Casimir bounds for Cu₁₀ as a 10-site fragment of the face-centred cubic lattice

All 10 sites are Cu²⁺ (s = 1/2). H = Σ J Sᵢ·Sⱼ over 18 bonds (model values, cm⁻¹):
J = 20 on 1–2, 1–3, 1–4, 2–5, 2–6, 3–6, 4–6, 5–7, 5–10, 7–8, 7–9, 8–10, 9–10
J = −20 on 2–3, 2–4, 5–8, 5–9
J = −10 on 6–10
Bound E₀, the lowest of its 1024 energies, by splitting H into solvable pieces.

Bounds are rounded outwards (lower ones down, upper ones up). Gaps, the slack and its shares come from the printed numbers.

If H is a sum of pieces, E₀ is at least the sum of their lowest eigenvalues. S(A) sums the spins on the sites A, so S(A)² = Σ s(s+1) + 2Σ Sᵢ·Sⱼ. Two such spins of sizes a and b, coupled to c (written a ⊗ b → c), have S(A)·S(B) = [c(c+1) − a(a+1) − b(b+1)]/2. Images are under the 8 symmetries generated by (8 9), (3 4) and (1 7)(2 5)(3 8)(4 9)(6 10).

Minimizing each bond, E₀ ≥ −13×20×(1/2)×(1/2 + 1) − 4×20×(1/2)×(1/2) − 10×(1/2)×(1/2) = −217.5. That would need S₁·S(2,3,4) = −3×0.75 = −2.25, below its minimum −1.25.

A star is a site with some of its neighbours. A linear program shares the couplings among stars:
  20 S₁·S(2,3,4) ≥ −20×(1/2)×(3/2 + 1) = −25; likewise S₇·S(5,8,9)
  20 S₆·S(2,3,4) ≥ −20×(1/2)×(3/2 + 1) = −25; likewise S₁₀·S(5,8,9)
  −20 S₂·S₃ ≥ −20×(1/2)×(1/2) = −5; likewise S₂·S₄, S₅·S₈ and S₅·S₉
  20 S₂·S₅ ≥ −20×(1/2)×(1/2 + 1) = −15
  −10 S₆·S₁₀ ≥ −10×(1/2)×(1/2) = −2.5
So E₀ ≥ −2×25 − 2×25 − 4×5 − 15 − 2.5 = −137.5. Triangles such as S(1,2,3)² gain nothing. Bicliques such as S(1,6)·S(2,3,4) gain nothing.

S(A)², S(B)² and S(A)·S(B) commute, so mixed pieces are solvable too, bonded or not:
  −4 S(2,10)·S(3,4,6) + S(2,10)² + 3 S(3,4,6)² is least at 1 ⊗ 1/2 → 3/2: −4×0.5 + 2 + 3×0.75 = 2.25 [2 images]
  20 S₁·S(2,3,4) − 2 S(2,3,4)² is least at 1/2 ⊗ 3/2 → 1: 20×(−1.25) − 2×3.75 = −32.5 [2 images]
  −12 S₂·S(3,4,10) + 2 S(3,4,10)² is least at 1/2 ⊗ 3/2 → 2: −12×0.75 + 2×3.75 = −1.5 [2 images]
  14 S₆·S(2,3,4) ≥ −14×(1/2)×(3/2 + 1) = −17.5; likewise S₁₀·S(5,8,9)
  5 S(2,5,6)² ≥ 5×(1/2)×(3/2) = 3.75; likewise S(2,5,10)²
  −6 S₃·S₄ ≥ −6×(1/2)×(1/2) = −1.5; likewise S₈·S₉
  −2 S₆·S₁₀ ≥ −2×(1/2)×(1/2) = −0.5
Pairs in several pieces get their full J: −2×4 − 12 = −20 on 2–3; 2×10 = 20 on 2–5; 14 + 10 − 4 = 20 on 2–6; 10 + 2 − 12 = 0 on 2–10; 6 + 4 − 4 − 6 = 0 on 3–4; 14 + 6 = 20 on 3–6; 4 − 4 = 0 on 3–10; −2 − 2×4 = −10 on 6–10 (and pairs equivalent by symmetry). Subtract the squares' s(s+1) terms, 52×0.75 = 39. So E₀ ≥ 2×2.25 − 2×32.5 − 2×1.5 − 2×17.5 + 2×3.75 − 2×1.5 − 0.5 − 39 = −133.5.

Any state's mean energy bounds E₀ from above. A collinear state with 2, 3, 4, 7, 10 down frustrates 6–10 and gives −17×5 + 2.5 = −82.5. In a coupled state Sᵢ acts as gᵢS(A) (projection theorem), with g = 1 at first. Joining A to B adds the energy K times the product S(A)·S(B), where K = Σ J gᵢgⱼ over the bonds between them:
  Align S(1,6) to 1: g = 1/2.
  Align S(2,3,4) to 3/2: g = 1/3, inner bonds −2×20×0.25 = −10.
  Align S(5,8,9) to 3/2: g = 1/3, inner bonds −2×20×0.25 = −10.
  Align S(7,10) to 1: g = 1/2.
  S(5,8,9) with S(7,10), 3/2 ⊗ 1 → 1/2: product (0.75 − 3.75 − 2)/2 = −2.5, K = 6×20×(1/3)×(1/2) = 20, energy −50; g scales by (3.75 − 2.5)/0.75 = 5/3 and −2/3.
  S(2,3,4) with S(5,7,8,9,10), 3/2 ⊗ 1/2 → 1: product (2 − 3.75 − 0.75)/2 = −1.25, K = 20×(1/3)×(5/9) = 100/27, energy −125/27; g scales by (3.75 − 1.25)/2 = 5/4 and −1/4.
  S(1,6) with S(2,3,4,5,7,8,9,10), 1 ⊗ 1 → 0: product (0 − 2 − 2)/2 = −2, K = 6×20×(5/12)×(1/2) − 10×(1/12)×(1/2) = 295/12, energy −295/6.
So E₀ ≤ −2×10 − 50 − 125/27 − 295/6 = −6685/54, with S = 0.

method | certified E₀ | relative gap to −125.237
18 bonds | ≥ −217.50 | 74%
+ 98 stars | ≥ −137.50 | 9.8%
+ 8 triangles | ≥ −137.50 | 9.8%
+ 15 bicliques | ≥ −137.50 | 9.8%
13 pieces as above | ≥ −133.50 | 6.6%
best mixed pieces found (0.2 s) | ≥ −132.51 | 5.8%
SDP, ⟨O†O⟩ ≥ 0 for O linear in the spins (17 moments, <0.1 s) | ≥ −247.51 | 97.6%
SDP, O quadratic (175 moments, 0.2 s) | ≥ −125.312 | 0.060%
collinear | ≤ −82.50 | 34%
coupled | ≤ −123.79 | 1.2%
diagonalization (blocks ≤ 90, <0.1 s) | −125.238 to −125.237 | 0

Uncertified ⟨Sᵢ·Sⱼ⟩, averaged over images, in the ground state (coupled state in brackets): −0.368 (−0.417) on 1–2, −0.437 (−0.417) on 1–3, 0.242 (0.250) on 2–3, −0.357 (−0.231) on 2–5, −0.361 (−0.417) on 2–6, −0.438 (−0.417) on 3–6, −0.043 (−0.083) on 6–10. The last split's slack, −125.237 + 133.5 = 8.263, divides among its pieces by how far their means in that state (from unrounded correlations) exceed their minima:
piece | mean | minimum | share with images
5 S(2,5,6)² | 5.56 | 3.75 | 44%
−4 S(2,10)·S(3,4,6) + S(2,10)² + 3 S(3,4,6)² | 3.62 | 2.25 | 33%
−2 S₆·S₁₀ | 0.09 | −0.5 | 7%
−12 S₂·S(3,4,10) + 2 S(3,4,10)² | −1.24 | −1.5 | 6%
20 S₁·S(2,3,4) − 2 S(2,3,4)² | −32.26 | −32.5 | 6%
14 S₆·S(2,3,4) | −17.33 | −17.5 | 4%
−6 S₃·S₄ | −1.5 | −1.5 | 0%

Diagonalization finds S = 0 for the ground state. It puts other total spins, led by 1, above −119.59, so at least 5.647 cm⁻¹ higher.